He⁺ in a harmonic wire, m = 2, odd in z: a lower bound from the local energy, built term by term

An electron moves at distance r from a charge 2 fixed at the origin, and at distance ρ from the z axis. A harmonic trap centred on the origin has frequency 0 along z and 0.25 across. E is the lowest level with angular momentum 2 about the z axis that is odd in z. In atomic units
  H = −∇²/2 + V, with V = ρ²/32 − 2/r.
A large variational calculation gives E ≈ 0.374786 (computed), and the continuum for this symmetry starts at 0.75. The task is to prove a lower bound without a basis set.

The configurations are 0 ≤ ρ ≤ r. The lowest state is unique and has no nodes beyond those that its symmetry forces, so it is χ times a function of r and ρ, where χ = (x + iy)²z. As ∇²χ = 0, ∇²(χf) = χΔf, where Δf = ∇²f + 2∇χ·∇f/χ. Then
  |∇r|² = 1, |∇ρ|² = 1, ∇r·∇ρ = ρ/r, Δr = 8/r, Δρ = 5/ρ.

The local energy of φ = χ exp(−S) is
  W = Hφ/φ = V + ΔS/2 − |∇S|²/2.
For any state ψ of this form, integration by parts gives ⟨ψ|H − W|ψ⟩ = ∫|∇ψ − ψ∇φ/φ|²/2 ≥ 0, so E ≥ inf W (Barta's inequality). Here S must be finite inside the region. It may have cusps, but no kink across a surface, which would add a delta function to W. W is concave in the coefficients of S, so optimizing them is a convex problem with one constraint for each configuration, and only a few constraints are active. Adding a multiple of f to S changes W at the rate Δf/2 − ∇S·∇f. It can raise the best bound by at most its coefficient times the sum of these rates, weighted by the active constraints' Lagrange multipliers. Limits are for ε → 0⁺. Where W diverges, the constraint is that its leading coefficient is not negative, and the rates are those of that coefficient. The rates use the printed coefficients. Multipliers and optimized values are only computed. The multipliers add up to 1, apart from those where W diverges, and negligible ones are left out. “Proved” means that W ≥ the bound, with its denominators cleared, was verified rigorously for all configurations by Bernstein subdivision. Proved bounds are rounded down, and the gaps and their percentages come from the bounds and E as printed.

Start with S = αr, for which
  W = 2(2α − 1)/r − α²/2 + ρ²/32.
With α = 0.5, E ≥ −0.13 is proved, which leaves a gap of 0.50 to the computed E.
At the optimum, the active constraints are:
  (1) r = 5, ρ = 0 (along the axis): W = −α²/2 + 4α/5 − 2/5, multiplier 0.62
  (2) r = 1/ε, ρ = 0 (far away, along the axis): W → −α²/2, multiplier 0.38
Constraint (1) lies on ρ = 0, where
  W = 2(2α − 1)/r − α²/2.

Each new term comes from a scan of simple ones, with constants sized from the variational wave function. Every candidate in turn is added, with all the coefficients roughly optimized, and one is picked by how much of the gap it closes, with a penalty for a long Δf. The other candidates shown are sampled afterwards, favouring those that gain, but leaving out any that beat it or nearly tie. Pairs of the candidates shown are tried too, though some may be skipped. A pair is kept only if it looks clearly better than those tried that include the term picked and have no tiny coefficient. The search also tries dropping a term that it added earlier, or changing any constant in it. These tries are reported only when they are adopted.

Round 1. About 70 candidates are tried for a term βf, including these:
  f = rρ²/(2 + r), Δf = 12r/(2 + r) + 12ρ²/(r(2 + r)) − 14ρ²/(2 + r)² + 2rρ²/(2 + r)³.
  f = ρ²/(30 + ρ²), Δf = 120(90 + ρ²)/(30 + ρ²)³.
  f = ρ, Δf = 5/ρ. It makes εW → 5β/2 at r = 5 + ε, ρ = ε, so β ≥ 0.
  f = r/(3 + ρ²), Δf = 8/(r(3 + ρ²)) − 12r/(3 + ρ²)² − 4ρ²/(r(3 + ρ²)²) + 8rρ²/(3 + ρ²)³. It makes ε²W → −25β²/307328 at r = 1/ε + 5, ρ = 5, so β = 0.
  f = r²/(5 + r²), Δf = 50(9 + r²)/(5 + r²)³.
With all the coefficients optimized again:
  f | rates at (1), (2) | weighted sum | best β | bound
  rρ²/(2 + r) | 4.3, 6 | 4.9 | 0.10 | 0.35
  ρ²/(30 + ρ²) | 0.2, 0.2 | 0.2 | 3.1 | 0.28
  ρ | +∞, +∞ | +∞ | 0.39 | 0.28
  r²/(5 + r²) | 0.0037, 0 | 0.0023 | no gain (meaning under about 1% of what is left to gain)
Keep rρ²/(2 + r), so that S = αr + βrρ²/(2 + r).
With β = 0.104 and α = 0.63, E ≥ 0.347 is proved, which leaves a gap of 0.028.
At the optimum, the active constraints are:
  (1) r = 3.8, ρ = 0 (along the axis): W = −α²/2 + 20α/19 + 114β/29 − 10/19, multiplier 0.58
  (2) r = 4.7, ρ = 4.7 (perpendicular to the axis): multiplier 0.42
Constraint (2) lies on r = ρ, where
  W = 2(2α − 1)/ρ + ρ²/32 + 12βρ/(2 + ρ) − 7βρ²/(2 + ρ)² + βρ³/(2 + ρ)³ − (α + 3βρ²/(2 + ρ) − βρ³/(2 + ρ)²)²/2.

Round 2. About 60 candidates are tried for a term γf, including these:
  f = ρ⁴/(5 + r²), Δf = 32ρ²/(5 + r²) − 34ρ⁴/(5 + r²)² + 8r²ρ⁴/(5 + r²)³.
  f = ρ³/(10 + r)², Δf = 21ρ/(10 + r)² − 28ρ³/(r(10 + r)³) + 6ρ³/(10 + r)⁴.
  f = ρ⁴/r², Δf = 32ρ²/r² − 26ρ⁴/r⁴.
  f = ρ⁶/r⁵, Δf = 60ρ⁴/r⁵ − 70ρ⁶/r⁷.
With all the coefficients optimized again:
  f | rates at (1), (2) | weighted sum | best γ | bound
  ρ⁴/(5 + r²) | 0, −9.0 | −3.8 | −0.0053 | 0.3631
  ρ³/(10 + r)² | 0, −0.20 | −0.084 | −0.53 | 0.3634
  ρ⁴/r² | 0, −10 | −4.2 | −0.0057 | 0.3627
  ρ⁶/r⁵ | 0, −2.5 | −1.1 | −0.016 | 0.3605
Keep ρ³/(10 + r)², so that S = αr + βrρ²/(2 + r) + γρ³/(10 + r)².
With γ = −0.5, β = 0.124 and α = 0.593, E ≥ 0.3631 is proved, which leaves a gap of 0.012.
At the optimum, the active constraints are:
  (1) r = 3.84, ρ = 2.8 (at 47° to the axis): multiplier 0.87
  (2) r = 4.8, ρ = 4.8 (perpendicular to the axis): multiplier 0.13
  (3) r = 1/ε, ρ = 1/ε (far away, perpendicular to the axis): ε²W → 1/32 − 2β², multiplier 0.059

Round 3. About 60 candidates are tried for a term δf, including these:
  f = rρ²/(5 + r), Δf = 12r/(5 + r) + 12ρ²/(r(5 + r)) − 14ρ²/(5 + r)² + 2rρ²/(5 + r)³.
  f = r/(30 + ρ²), Δf = 8/(r(30 + ρ²)) − 12r/(30 + ρ²)² − 4ρ²/(r(30 + ρ²)²) + 8rρ²/(30 + ρ²)³. It makes ε²W → −2δ²/366025 at r = 1/ε + 5, ρ = 5, so δ = 0.
  f = ρ⁴/(r³(2 + r)), Δf = 32ρ²/(r³(2 + r)) − 36ρ⁴/(r⁵(2 + r)) − 10ρ⁴/(r⁴(2 + r)²) + 2ρ⁴/(r³(2 + r)³).
  f = r²/(20 + r²), Δf = 200(36 + r²)/(20 + r²)³.
  f = ρ²/(1 + ρ), Δf = 12/(1 + ρ) − 9ρ/(1 + ρ)² + 2ρ²/(1 + ρ)³.
  f = ρ. It makes εW → 5δ/2 at r = 5 + ε, ρ = ε, so δ ≥ 0.
  f = ρ²/(10 + ρ²), Δf = 40(30 + ρ²)/(10 + ρ²)³.
With all the coefficients optimized again:
  f | rates at (1), (2), (3) | weighted sum | best δ | bound
  rρ²/(5 + r) | 0.73, −4.1, −0.50 | 0.073 | 0.0095 | 0.3637
  ρ⁴/(r³(2 + r)) | 0.052, −0.22, 0 | 0.017 | no gain
  r²/(20 + r²) | 0.00056, −0.074, 0 | −0.0091 | −0.67 | 0.3677
  ρ²/(1 + ρ) | 0.035, −0.88, 0 | −0.084 | −0.0055 | 0.3638
  ρ | 0.018, −0.91, 0 | −0.10 | no gain
  ρ²/(10 + ρ²) | −0.021, −0.097, 0 | −0.031 | −0.035 | 0.3641
Keep r²/(20 + r²), so that S = αr + βrρ²/(2 + r) + γρ³/(10 + r)² + δr²/(20 + r²).
With δ = −0.7, γ = −0.4, β = 0.114 and α = 0.728, E ≥ 0.3673 is proved, which leaves a gap of 0.0075.
At the optimum, the active constraints are:
  (1) r = 4.99, ρ = 3.56 (at 46° to the axis): multiplier 0.57
  (2) r = 3.02, ρ = 1.54 (at 31° to the axis): multiplier 0.37
  (3) r = 5.5, ρ = 5.5 (perpendicular to the axis): multiplier 0.06

Round 4. About 60 candidates are tried for a term ηf, including these:
  f = ρ³/r², Δf = 21ρ/r² − 22ρ³/r⁴.
  f = ρ³/(2 + r)², Δf = 21ρ/(2 + r)² − 28ρ³/(r(2 + r)³) + 6ρ³/(2 + r)⁴.
  f = ρ²/(10 + ρ), Δf = 12/(10 + ρ) − 9ρ/(10 + ρ)² + 2ρ²/(10 + ρ)³.
  f = r/(3 + ρ²). It makes ε²W → −25η²/307328 at r = 1/ε + 5, ρ = 5, so η = 0.
  f = ln(10 + ρ²), Δf = 12/(10 + ρ²) − 4ρ²/(10 + ρ²)².
  f = ρ⁶/r⁵.
  f = r/(10 + ρ²), Δf = 8/(r(10 + ρ²)) − 12r/(10 + ρ²)² − 4ρ²/(r(10 + ρ²)²) + 8rρ²/(10 + ρ²)³. It makes ε²W → −2η²/60025 at r = 1/ε + 5, ρ = 5, so η = 0.
With all the coefficients optimized again:
  f | rates at (1), (2), (3) | weighted sum | best η | bound
  ρ³/r² | −0.080, 1.1, −1.7 | 0.26 | 0.016 | 0.3713
  ρ³/(2 + r)² | −0.063, 0.42, −1.1 | 0.053 | 0.069 | 0.3704
  ρ²/(10 + ρ) | −0.11, 0.34, −0.64 | 0.025 | 0.13 | 0.3702
  ln(10 + ρ²) | −0.11, 0.32, −0.32 | 0.037 | 0.088 | 0.3703
  ρ⁶/r⁵ | 0.21, 0.42, −2.5 | 0.13 | 0.0077 | 0.3684
Keep ρ³/r², so that S = αr + βrρ²/(2 + r) + γρ³/(10 + r)² + δr²/(20 + r²) + ηρ³/r².
With η = 0.016, δ = −0.92, γ = −0.53, β = 0.115 and α = 0.745, E ≥ 0.3711 is proved, which leaves a gap of 0.0037.

So far, S = 0.745r + 0.115rρ²/(2 + r) − 0.53ρ³/(10 + r)² − 0.92r²/(20 + r²) + 0.016ρ³/r²
gives E ≥ 0.3711. The gap is 0.73% of the first one, and 0.98% of the binding energy. Optimized, all the terms give 0.3713, and leaving out one that was added earlier would give:
  without rρ²/(2 + r): −0.12
  without ρ³/(10 + r)²: 0.354
  without r²/(20 + r²): 0.3634

The search went further. Those steps are left out, as each gained little or was not proved, but they did lead to a better bound. The best one proved is E ≥ 0.3716, which leaves a gap of 0.0032, and comes from
  S = 0.7406r + 0.1133rρ²/(2 + r) − 0.3ρ³/(10 + r)² − 0.86r²/(20 + r²) + 0.0316ρ³/r² − 0.07ρ³/(2 + r)².